Testing eight moments of four fermion modes

The c are fermion operators, and n = c†c. Does any state have these means?
  (a) ⟨n₂⟩ = 0.3, ⟨n₃⟩ = 0.9, ⟨n₄⟩ = 0.5, ⟨n₁n₂⟩ = 0.2, ⟨n₂n₃⟩ = 0.1, ⟨n₂c†₁c₃⟩ = −0.1, ⟨n₄c†₁c₂⟩ = 0.1, ⟨n₄c†₂c₃⟩ = 0.3
  (b) ⟨n₂⟩ = 0.4, ⟨n₃⟩ = 0.5, ⟨n₄⟩ = 0.5, ⟨n₁n₂⟩ = 0, ⟨n₂n₃⟩ = 0.3, ⟨n₂c†₁c₃⟩ = −0.2, ⟨n₄c†₁c₂⟩ = −0.2, ⟨n₄c†₂c₃⟩ = −0.2
  (c) ⟨n₂⟩ = 0.8, ⟨n₃⟩ = 0.32, ⟨n₄⟩ = 0.2, ⟨n₁n₂⟩ = 0.64, ⟨n₂n₃⟩ = 0.16, ⟨n₂c†₁c₃⟩ = 0.32, ⟨n₄c†₁c₂⟩ = 0, ⟨n₄c†₂c₃⟩ = 0
  (d) ⟨n₂⟩ = 0.2, ⟨n₃⟩ = 0.5, ⟨n₄⟩ = 0.2, ⟨n₁n₂⟩ = 0.1, ⟨n₂n₃⟩ = 0.1, ⟨n₂c†₁c₃⟩ = 0.1, ⟨n₄c†₁c₂⟩ = 0.1, ⟨n₄c†₂c₃⟩ = 0

(a) For A = x₁·c†₁c₂ + x₂·c†₂c₃ + x₃·c†₃c₂ + x₄·n₄ with real x, every state has ⟨A†A⟩ = xᵀMx ≥ 0 (the G condition). Here Mᵢⱼ is the real part of ⟨Oᵢ†Oⱼ⟩, for the operators O in A. The given means are real, so the adjoint of each operator has the same mean:
  M₁₁ = ⟨n₂⟩ − ⟨n₁n₂⟩; M₁₂ = 0; M₁₃ = −⟨n₂c†₁c₃⟩; M₁₄ = ⟨n₄c†₁c₂⟩
  M₂₂ = ⟨n₃⟩ − ⟨n₂n₃⟩; M₂₃ = 0; M₂₄ = ⟨n₄c†₂c₃⟩
  M₃₃ = ⟨n₂⟩ − ⟨n₂n₃⟩; M₃₄ = ⟨n₄c†₂c₃⟩
  M₄₄ = ⟨n₄⟩
With the given numbers, M = [[0.1, 0, 0.1, 0.1], [0, 0.8, 0, 0.3], [0.1, 0, 0.2, 0.3], [0.1, 0.3, 0.3, 0.5]]. No principal 2 × 2 minor is negative. Completing squares,
  10xᵀMx = (1/8)(8x₂ + 3x₄)² + (x₁ + x₃ + x₄)² + (x₃ + 2x₄)² − (9/8)x₄².

The squared forms are independent, so a negative coefficient makes xᵀMx negative for some x, and no state has these means. For example, A = 2n₄ + c†₁c₂ − c†₂c₃ − 3c†₃c₂ demands 10⟨n₂⟩ + ⟨n₃⟩ + 4⟨n₄⟩ − ⟨n₁n₂⟩ − 10⟨n₂n₃⟩ + 6⟨n₂c†₁c₃⟩ + 4⟨n₄c†₁c₂⟩ − 16⟨n₄c†₂c₃⟩ ≥ 0, but 10·0.3 + 0.9 + 4·0.5 − 0.2 − 10·0.1 + 6·(−0.1) + 4·0.1 − 16·0.3 = −0.3.

(b) With the given numbers, M = [[0.4, 0, 0.2, −0.2], [0, 0.2, 0, −0.2], [0.2, 0, 0.1, −0.2], [−0.2, −0.2, −0.2, 0.5]]. Completing squares,
  10xᵀMx = 2(x₂ − x₄)² + (2x₁ + x₃ − 2x₄)² − (−2x₁ + x₄)² + 4x₁².

No state has these means: A = n₄ + c†₂c₃ + 2c†₃c₂ demands 4⟨n₂⟩ + ⟨n₃⟩ + ⟨n₄⟩ − 5⟨n₂n₃⟩ + 6⟨n₄c†₂c₃⟩ ≥ 0, but 4·0.4 + 0.5 + 0.5 − 5·0.3 + 6·(−0.2) = −0.1.

(c) With the given numbers, M = [[0.16, 0, −0.32, 0], [0, 0.16, 0, 0], [−0.32, 0, 0.64, 0], [0, 0, 0, 0.2]]. Completing squares,
  25xᵀMx = 4x₂² + 5x₄² + 4(x₁ − 2x₃)².

No square has a negative coefficient, which proves nothing by itself. But the means are those of 4|1100⟩ + |1001⟩ − 2|0110⟩ − 2|0011⟩ (created in the order of the modes), of squared norm 25.

(d) With the given numbers, M = [[0.1, 0, −0.1, 0.1], [0, 0.4, 0, 0], [−0.1, 0, 0.1, 0], [0.1, 0, 0, 0.2]]. Completing squares,
  10xᵀMx = 4x₂² + (−x₁ + x₃)² + (1/2)(x₁ + 2x₄)² − (1/2)x₁².

No state has these means: A = −n₄ + 2c†₁c₂ + c†₃c₂ demands 5⟨n₂⟩ + ⟨n₄⟩ − 4⟨n₁n₂⟩ − ⟨n₂n₃⟩ − 4⟨n₂c†₁c₃⟩ − 4⟨n₄c†₁c₂⟩ − 2⟨n₄c†₂c₃⟩ ≥ 0, but 5·0.2 + 0.2 − 4·0.1 − 0.1 − 4·0.1 − 4·0.1 = −0.1.